A two-dimensional donor in a disc with a harmonic potential: Temple and Lehmann bounds

In effective atomic units, H = −½∇² − 1/r + 0.0002r² acts in the 2D continuum region r < 8, with ψ = 0 at r = 8. States go as e^(imφ). Enclose E, the second level with m = 1. Levels are counted within that sector.

Bounds, including intermediate ones, are rounded outwards (lower ones down, upper ones up). Gaps and percentages come from the printed numbers.

If E < ρ ≤ E₃, the third level, then (H − E)(H − ρ) ≥ 0. That gives Temple's E ≥ ⟨H⟩ − variance/(ρ − ⟨H⟩) whenever ⟨H⟩ < ρ. The term 0.0002r² is at least 0. Removing the wall at r = 8 lowers every level, to the Coulomb level n = 1 + 5/2 = 7/2, so E₃ ≥ −1²/(2·3.5²) ≥ −0.04082. A share 0.52 of the kinetic energy holds −1/r above its level n = 3/2, −(2/9)/0.52. The other 0.48 sees the empty cavity, whose third level exceeds 0.8085, so E₃ ≥ 0.48·0.8085 − (2/9)/0.52 ≥ −0.03928. The tangent 1/r ≤ (15/32)/r² + 8/15 turns the empty cavity's Bessel order 1 into 1/4. That function's third positive zero exceeds 9.042, so E₃ ≥ 9.042²/128 − 8/15 ≥ 0.1053. For a higher floor, a polynomial with two nodes whose local energy Hψ/ψ is proved to exceed 0.425 shows that E₃ does too. Rounding down, take ρ = 0.42.

Put r = 8x and write the radial function as r f(x). On 0 < x < 1,
  Hf = [−625x f″ − 1875f′ − (10000 − 1024x³)f]/(80000x).
The measure is x³ dx, and f needs f(1) = 0. The first three basis functions are
  f₁ = 1 − x,  Hf₁ = −(13/128)/x + 1/8 + (8/625)x² − (8/625)x³
  f₂ = x − x²,  Hf₂ = −(3/128)/x − 1/16 + (1/8)x + (8/625)x³ − (8/625)x⁴
  f₃ = x² − x³,  Hf₃ = −1/16 − (1/128)x + (1/8)x² + (8/625)x⁴ − (8/625)x⁵
i, j | ⟨fᵢ, fⱼ⟩ | ⟨fᵢ, Hfⱼ⟩ | ⟨Hfᵢ, Hfⱼ⟩
1, 1 | 1/60 | −14363/6720000 | ≈5.90157957e-4
1, 2 | 1/105 | −17351/20160000 | ≈3.25029186e-4
2, 2 | 1/168 | −24541/100800000 | ≈2.43941664e-4
1, 3 | 1/168 | −18833/50400000 | ≈2.31561409e-4
2, 3 | 1/252 | −6289/554400000 | ≈2.30741628e-4
3, 3 | 1/360 | 40519/316800000 | ≈2.56784504e-4

The 2×2 secular equation ε² + 0.0454431ε − 0.0259166 ≈ 0 has roots −0.18530 and 0.13987 (rounded up), so E ≤ 0.13987. Lehmann's vector, which maximizes the Temple bound, is near
  f = f₁ − 3f₂ = 1 − 4x + 3x²,
  Hf = −(1/32)/x + 5/16 − (3/8)x + (8/625)x² − (32/625)x³ + (24/625)x⁴,
with ⟨H⟩ = 319/5000 ≈ 0.064 and variance 0.05973. Subtracting 0.05973/0.356 ≈ 0.168 gives E ≥ −0.104.
The 3×3 secular equation ε³ − 0.467089ε² − 0.111650ε + 0.00647338 ≈ 0 has roots −0.21027, 0.048992 and 0.62838 (rounded up), so E ≤ 0.048992. Lehmann's vector is near
  f = 6f₁ − 19f₂ + 11f₃ = 6 − 25x + 30x² − 11x³,
  Hf = −(21/128)/x + 5/4 − (315/128)x + (7259/5000)x² − (8/25)x³ + (48/125)x⁴ − (88/625)x⁵,
with ⟨H⟩ = 92341/1632000 ≈ 0.05658 and variance 0.006409. Subtracting 0.006409/0.3634 ≈ 0.01764 gives E ≥ 0.0389.

More polynomials close the gap, which is given relative to Δ = E₃ − E ≈ 0.384:
functions | Ritz upper | Temple with Ritz's vector | Lehmann lower | gap/Δ | seconds
2 | 0.14 | −0.18 | −0.11 | 0.65 | 0.002
3 | 0.0490 | 0.0158 | 0.0393 | 0.025 | 0.003
4 | 0.04196 | 0.04064 | 0.04131 | 0.0017 | 0.004
5 | 0.04182915 | 0.04182876 | 0.04182903 | 3.1e-7 | 0.006
7 | 0.04182913518 | 0.04182913464 | 0.04182913488 | 7.8e-10 | 0.007

The lower bound that each floor gives, with three functions:
floor | ρ | Lehmann
free atom | −0.04082 | no bound
shared kinetic energy | −0.03928 | no bound
inverse-square tangent | 0.1053 | −0.04419
local energy | 0.425 | 0.03953
At ρ = 0.42, raising the lower bound from 0.0393 to 0.04182913488 closes 26% of the 3-function gap.

Local-energy bounds on the same level as the outer wall moves:
outer wall's r | lower | upper
5.6 | 0.29444 | 0.29445
7.2 | 0.09301 | 0.09302
8 | 0.04182 | 0.04183
10.4 | −0.03144 | −0.03143
The level crosses zero between r = 8 and 10.4.